38 electrons with spin and two valleys in a two-dimensional parabolic dot

N = 38 electrons with spin and two valleys have H = Σ½(pᵢ² + rᵢ²) + ΣV(rᵢⱼ) on ℝ², in oscillator units, with V = 2/r for each of 703 pair distances r. E is the ground-state energy.

Bounds are rounded outwards (lower ones down, upper ones up), and the constants in the Onsager bound in the safe direction. Gaps come from the printed numbers.

Filling shells gives 4 × 1 + 8 × 2 + 12 × 3 + 14 × 4 = 112 for V = 0, of which 111 is internal. Keeping fractions x of the internal kinetic energy and y of the trap leaves 111√(xy).

Tangent: convexity in r² gives 1/r ≥ 3/(2 × 4.4) − r²/(2 × 4.4³). Over 703 pairs that uses 38 × 2/4.4³ = 0.89219 of the trap, so E ≥ 1 + 111√0.10781 + 2109/4.4, at least 516.76.

Pairs: give them 0.8 of the kinetic energy and 0.98 of the trap, as 1.6p²/38 + 0.98r²/76 + 2/r each. Its levels are certified to be at least 0.7437 if even and 0.7460 if odd, and the Young diagram [4⁹,2] allows the most even pairs, (703 − 107)/2 = 298. So E ≥ 1 + 111√(0.2 × 0.02) + 298 × 0.7437 + 405 × 0.7460 ≥ 531.77. Giving them everything, as Hall and Post do, yields 531.99, which is better.

Onsager: centre a countercharge 38 on the centre of mass, ρ = 0, with surface density ∝ √(5.8² − ρ²). In the plane its potential is at least 28.5π(1 − ρ²/67.28)/5.8, and its self-energy is 433.2π/5.8. Spreading each electron on a sphere of radius 5.8/√114 costs at most √114/5.8. As field energy is positive, ΣV + 0.91779 × ½Σρᵢ² ≥ 2 × (351.966 − 69.954) up to rounding, so E ≥ 1 + 111√0.08221 + 564.024, at least 596.85.

From above, average the C(16, 14) determinants of least quanta at internal frequency Ω. By relative quanta q, with 1/r in units of √(πΩ/2):
q | pairs | ⟨1/r⟩ | product
0 | 7249/64 | 1 | 113.266
1 | 6825/32 | 1/2 | 106.641
2 | 7515/64 | 1/2 | 58.711
3 | 2323/16 | 3/8 | 54.445
4 | 3639/64 | 3/8 | 21.322
5 | 1505/32 | 5/16 | 14.697
6 | 637/64 | 5/16 | 3.110
The sum is 372.192, so the energy is 1 + 55.5(Ω + 1/Ω) + 932.947√Ω, and Ω = 0.23 gives E ≤ 702.50.

Relative to the shift 702.50 − 112, the gaps are 31% for the tangent, 29% for pairs and 18% for Onsager, so 596.85 ≤ E ≤ 702.50.

For other N:
N | free | tangent point | tangent bound | radius | Onsager | Ω | upper
19 | 41 | 3.5 | 161.05 | 4.65 | 172.04 | 0.27 | 217.80
37 | 108 | 4.35 | 494.31 | 5.75 | 569.38 | 0.23 | 671.81
39 | 116 | 4.4 | 539.62 | 5.85 | 624.84 | 0.23 | 733.75
76 | 316 | 5.5 | 1648.13 | 7.25 | 2014.29 | 0.21 | 2256.16